Cutting a 12-site piece of the triangular lattice into fragments: lower bounds in the Hubbard model

The sites, with one orbital each, lie on a triangular grid:

   1   2       3
 4   5   6   7   8   9
  10      11      12

The 18 nearest-neighbour bonds are 1–2, 4–5–6–7–8–9, 1–4, 1–5, 2–5, 2–6, 3–7, 3–8, 4–10, 5–10, 6–11, 7–11, 8–12 and 9–12. The Hamiltonian is H = −t Σ hᵢⱼ + U Σ nᵢ↑nᵢ↓, where hᵢⱼ = Σσ (c†ᵢσ cⱼσ + h.c.) hops along a bond. Here t = 1 and U = 4, so energies are in units of t.

We bound E₀, the lowest energy of this finite lattice model with eight electrons, using interacting pieces of at most six sites.

Bounds are rounded outwards (lower ones down, upper ones up), unless marked “about”. Gaps and percentages come from the printed numbers.

From above, the best determinant found, which breaks spin symmetry with |n↑ − n↓| up to 0.64, gives −12.178 and a Lanczos vector of spin 0 over 245,025 determinants gives E₀ ≤ −13.533, with a hopping energy of −15.9. For a lower bound, put xᵢ = nᵢ − 1 and qᵢ = xᵢ²/2. Since Σxᵢ = −4, the on-site terms equal 4Σqᵢ − 8, and any multiple μ(Σxᵢ + 4) can be subtracted. If H is cut into pieces, E₀ is at least the sum of their lowest eigenvalues, each taken over all electron numbers N and spins S (Anderson's bound).

Start with the stars (a site and its neighbours). A piece that lies inside a larger one is dropped. Each term is shared equally among those of the four pieces that contain it. Here μ = −1.8, which leaves a constant of −0.8. Like pieces share a row.

piece | how many | N, S | energy ≥
−(h₁₂ + h₁₄ + h₁₅ + h₄₅ + h₄,₁₀ + h₅,₁₀) − 0.5(h₂₅ + h₂₆ + h₅₆) + 4(q₁ + q₄ + q₁₀) + 2(q₂ + q₅) + (4/3)q₆ + 1.8(x₁ + x₄ + x₁₀) + 0.9(x₂ + x₅) + 0.6x₆ | 1 | 4, 0 | −5.494
−0.5(h₂₅ + h₂₆ + h₅₆ + h₆₇ + h₆,₁₁ + h₇,₁₁) + 2(q₂ + q₅ + q₁₁) + (4/3)(q₆ + q₇) + 0.9(x₂ + x₅ + x₁₁) + 0.6(x₆ + x₇) | 2 | 4, 0 | −2.514
−0.5(h₃₇ + h₃₈ + h₇₈) − (h₈₉ + h₈,₁₂ + h₉,₁₂) + 2(q₃ + q₈) + (4/3)q₇ + 4(q₉ + q₁₂) + 0.9(x₃ + x₈) + 0.6x₇ + 1.8(x₉ + x₁₂) | 1 | 4, 0 | −3.874

So E₀ ≥ −0.8 − 5.494 − 2×2.514 − 3.874 = −15.196. The pieces' ground states disagree: ⟨h₂₅⟩ is 0.51 in {1, 2, 4, 5, 6, 10} but 1.34 in {2, 5, 6, 7, 11} (the symmetry-averaged trial state has 0.78), and ⟨q₇⟩ is 0.129 in {3, 7, 8, 9, 12} but 0.223 in {3, 6, 7, 8, 11} (the trial state has 0.214). Moving a little of a term to the piece where it contributes the higher energy raises the sum.

The next table tunes the shares, then adds a free-electron piece that spans the whole graph (its minimum is −Σ|one-electron levels|), and then lets overlapping pieces trade terms Sᵢ·Sⱼ, xᵢxⱼ and longer hops that cancel in the sum. Each entry has its own tuned μ.

pieces | how many | sites in each | equal | tuned | free piece | trades | gap/hopping energy | seconds
bonds | 18 | 2 | −22.338 | −21.667 | −16.164 | −16.164 | 17% | 2.0
stars | 4 | 5–6 | −15.024 | −13.985 | −13.985 | −13.894 | 2.3% | 4.9
connected triples | 28 | 3 | −21.007 | −20.024 | −16.025 | −15.133 | 10% | 9.2
triangles | 7 | 3 | −20.132 | −20.091 | −16.043 | −16.039 | 16% | 1.3
connected sets of four | 40 | 4 | −18.173 | −15.619 | −15.057 | −14.568 | 6.5% | 39
fused triangles (joined in pairs where they share a bond) | 6 | 3–4 | −17.964 | −17.572 | −15.547 | −15.418 | 12% | 0.9

For the stars, the three steps remove 70%, 0% and 6% of the equal shares' gap. The connected triples end above the fused triangles, although the latter have up to four sites. Without the free piece, the tuned bonds, connected triples, triangles and fused triangles do worse than simply dropping U, which gives about −17.23.

Here is a whole certificate on the stars, with the shares from the column “tuned” rounded. Here μ = −1.75, which leaves a constant of −1. A piece's slack is its mean in the trial state less its bound.

piece | copies | N, S | energy ≥ | slack
−(h₁₂ + h₁₄ + h₁₅ + h₂₅ + h₄₅ + h₄,₁₀ + h₅,₁₀) − 0.2h₂₆ − 0.7h₅₆ + 4(q₁ + q₄ + q₅ + q₁₀) + 2.9q₂ − 0.1q₆ + 1.75(x₁ + x₄ + x₅ + x₁₀) + 1.3x₂ + 0.1x₆ | 1 | 4, 0 | −5.387 | 0.087
−0.8(h₂₆ + h₆,₁₁) − 0.3h₅₆ − 0.45h₆₇ − 0.1h₇,₁₁ + 1.1q₂ + 3.7q₆ + 0.1q₇ + 1.9q₁₁ + 0.45x₂ + 1.5x₆ + 0.05x₇ + 0.8x₁₁ | 1 | 4, 0 | −1.797 | 0.204
−h₃₇ − 0.55h₆₇ − 0.2h₆,₁₁ − 0.45h₇₈ − 0.9h₇,₁₁ + 2.45q₃ + 0.4q₆ + 3.75q₇ + 0.05q₈ + 2.1q₁₁ + x₃ + 0.15x₆ + 1.6x₇ + 0.95x₁₁ | 1 | 4, 0 | −2.284 | 0.135
−(h₃₈ + h₈₉ + h₈,₁₂ + h₉,₁₂) − 0.55h₇₈ + 1.55q₃ + 0.15q₇ + 3.95q₈ + 4(q₉ + q₁₂) + 0.75x₃ + 0.1x₇ + 1.75(x₈ + x₉ + x₁₂) | 1 | 4, 0 | −3.543 | 0.052

So E₀ ≥ −1 − 5.387 − 1.797 − 2.284 − 3.543 = −14.011. The slacks add up to 0.478, which is this certificate's gap, and 43% of that lies in the piece on {2, 5, 6, 7, 11}. The best entry in the table of all the cuts gives −13.894 ≤ E₀ ≤ −13.533.